Energy bounds for the spin-½ XXZ chain with bonds from the substitution A → ABAB, B → A

An infinite chain has spins Sₙ of length ½ (ħ = 1). A bond of type A adds 0.5 (SˣₙSˣₙ₊₁ + SʸₙSʸₙ₊₁) + SᶻₙSᶻₙ₊₁ to H, and one of type B adds SˣₙSˣₙ₊₁ + SʸₙSʸₙ₊₁ + 2 SᶻₙSᶻₙ₊₁. The letters are those of the infinite word that A → ABAB, B → A generates. Bound the ground-state energy per site, e.

Bounds are rounded outwards (lower ones down, upper ones up). Gaps come from the printed bounds.

The word begins ABABAABABAABABABABAABABA. The letter counts transform by [[2, 1], [2, 0]], with leading eigenvalue 1 + √3, so A and B have frequencies √3/3 and (3 − √3)/3. Counting longer words in the substituted ones gives theirs likewise. Share each term equally among the windows of three spins that hold it. H is the sum of the windows' operators, so e is at least the mean of their lowest levels.

bonds | frequency | operator | lowest level
AA | (−3 + 2√3)/3 | 0.25 (Sˣ₁Sˣ₂ + Sʸ₁Sʸ₂) + 0.5 Sᶻ₁Sᶻ₂ + 0.25 (Sˣ₂Sˣ₃ + Sʸ₂Sʸ₃) + 0.5 Sᶻ₂Sᶻ₃ | −(1 + √3)/8 ≈ −0.34151
AB | (3 − √3)/3 | 0.25 (Sˣ₁Sˣ₂ + Sʸ₁Sʸ₂) + 0.5 Sᶻ₁Sᶻ₂ + 0.5 (Sˣ₂Sˣ₃ + Sʸ₂Sʸ₃) + Sᶻ₂Sᶻ₃ | −(3 + √33)/16 ≈ −0.54654
BA | (3 − √3)/3 | 0.5 (Sˣ₁Sˣ₂ + Sʸ₁Sʸ₂) + Sᶻ₁Sᶻ₂ + 0.25 (Sˣ₂Sˣ₃ + Sʸ₂Sʸ₃) + 0.5 Sᶻ₂Sᶻ₃ | −(3 + √33)/16 ≈ −0.54654

So e ≥ −0.5149.

On four spins equal shares give −0.5361. Shares may depend on the word, if they still add up along the chain. These optimized and rounded ones do better:

bonds | frequency | operator | lowest level
AAB | (−3 + 2√3)/3 | 0.5 (Sˣ₂Sˣ₃ + Sʸ₂Sʸ₃) + Sᶻ₂Sᶻ₃ + 0.5 (Sˣ₃Sˣ₄ + Sʸ₃Sʸ₄) + Sᶻ₃Sᶻ₄ | −(1 + √3)/4 ≈ −0.6830
ABA | (3 − √3)/3 | 0 | 0
BAA | (−3 + 2√3)/3 | 0.5 (Sˣ₁Sˣ₂ + Sʸ₁Sʸ₂) + Sᶻ₁Sᶻ₂ + 0.5 (Sˣ₂Sˣ₃ + Sʸ₂Sʸ₃) + Sᶻ₂Sᶻ₃ | −(1 + √3)/4 ≈ −0.6830
BAB | 2 − √3 | 0.5 (Sˣ₁Sˣ₂ + Sʸ₁Sʸ₂) + Sᶻ₁Sᶻ₂ + 0.5 (Sˣ₂Sˣ₃ + Sʸ₂Sʸ₃) + Sᶻ₂Sᶻ₃ + 0.5 (Sˣ₃Sˣ₄ + Sʸ₃Sʸ₄) + Sᶻ₃Sᶻ₄ | −(3 + √33)/8 ≈ −1.0931

So e ≥ −0.5043.

On five spins equal shares give −0.5015. These optimized and rounded ones do better:

bonds | frequency | operator | lowest level
AABA | (−3 + 2√3)/3 | 0.05 (Sˣ₁Sˣ₂ + Sʸ₁Sʸ₂) + 0.05 Sᶻ₁Sᶻ₂ + 0.15 (Sˣ₂Sˣ₃ + Sʸ₂Sʸ₃) + 0.3 Sᶻ₂Sᶻ₃ + 0.3 (Sˣ₃Sˣ₄ + Sʸ₃Sʸ₄) + 0.65 Sᶻ₃Sᶻ₄ + 0.1 (Sˣ₄Sˣ₅ + Sʸ₄Sʸ₅) + 0.2 Sᶻ₄Sᶻ₅ | −0.3993
ABAA | (−3 + 2√3)/3 | 0.1 (Sˣ₁Sˣ₂ + Sʸ₁Sʸ₂) + 0.2 Sᶻ₁Sᶻ₂ + 0.3 (Sˣ₂Sˣ₃ + Sʸ₂Sʸ₃) + 0.65 Sᶻ₂Sᶻ₃ + 0.15 (Sˣ₃Sˣ₄ + Sʸ₃Sʸ₄) + 0.3 Sᶻ₃Sᶻ₄ + 0.05 (Sˣ₄Sˣ₅ + Sʸ₄Sʸ₅) + 0.05 Sᶻ₄Sᶻ₅ | −0.3993
ABAB | 2 − √3 | 0.1 (Sˣ₁Sˣ₂ + Sʸ₁Sʸ₂) + 0.2 Sᶻ₁Sᶻ₂ + 0.4 (Sˣ₂Sˣ₃ + Sʸ₂Sʸ₃) + 0.9 Sᶻ₂Sᶻ₃ + 0.15 (Sˣ₃Sˣ₄ + Sʸ₃Sʸ₄) + 0.3 Sᶻ₃Sᶻ₄ + 0.1 (Sˣ₄Sˣ₅ + Sʸ₄Sʸ₅) + 0.1 Sᶻ₄Sᶻ₅ | −0.5286
BAAB | (−3 + 2√3)/3 | 0.2 (Sˣ₁Sˣ₂ + Sʸ₁Sʸ₂) + 0.35 Sᶻ₁Sᶻ₂ + 0.2 (Sˣ₂Sˣ₃ + Sʸ₂Sʸ₃) + 0.45 Sᶻ₂Sᶻ₃ + 0.2 (Sˣ₃Sˣ₄ + Sʸ₃Sʸ₄) + 0.45 Sᶻ₃Sᶻ₄ + 0.2 (Sˣ₄Sˣ₅ + Sʸ₄Sʸ₅) + 0.35 Sᶻ₄Sᶻ₅ | −0.5240
BABA | 2 − √3 | 0.1 (Sˣ₁Sˣ₂ + Sʸ₁Sʸ₂) + 0.1 Sᶻ₁Sᶻ₂ + 0.15 (Sˣ₂Sˣ₃ + Sʸ₂Sʸ₃) + 0.3 Sᶻ₂Sᶻ₃ + 0.4 (Sˣ₃Sˣ₄ + Sʸ₃Sʸ₄) + 0.9 Sᶻ₃Sᶻ₄ + 0.1 (Sˣ₄Sˣ₅ + Sʸ₄Sʸ₅) + 0.2 Sᶻ₄Sᶻ₅ | −0.5286

So e ≥ −0.4879.

From above, cut the chain into blocks in symmetrized ground states, so that cut bonds average to zero. For example, open blocks have ground energies −0.500 for A, −1.000 for B, −1.561 for AAB, −1.366 for ABA and −2.045 for BAB. Optimized cuts give e ≤ −0.422 for blocks of up to 2 spins, −0.442 for 4, −0.454 for 6, −0.460 for 8, −0.462 for 10, −0.464 for 12 and −0.4659 for 14. With up to six, the main blocks are BABAB (34% of the spins), ABABA (30%) and BAAB (28%). After 7 substitutions A and B become blocks of 1552 and 568 spins that tile the chain with the frequencies of A and B. On them, matrix-product states of bond dimension 16 have energies of at most −730.07 and −267.27, so the mean energy over the mean length gives e ≤ −0.4704.

In the optimized lower bounds below, each window may pass to the next any operator on their common spins, which can beat the shares printed above. A gap is the distance to −0.4704, as a fraction of |e| ≈ 0.4704.

spins | words | equal shares | gap | optimized | gap | time
3 | 3 | −0.5149 | 9.5% | −0.5149 | 9.5% | 0.07 s
4 | 4 | −0.5361 | 14% | −0.5043 | 7.2% | 0.3 s
5 | 5 | −0.5015 | 6.6% | −0.4875 | 3.6% | 0.5 s
6 | 6 | −0.508 | 8.0% | −0.4780 | 1.6% | 1 s
7 | 7 | −0.495 | 5.2% | −0.4756 | 1.1% | 8 s

Hence −0.4756 ≤ e ≤ −0.4704. The lower bound comes from the optimized windows of seven spins in this table, by a separate certificate that is not printed.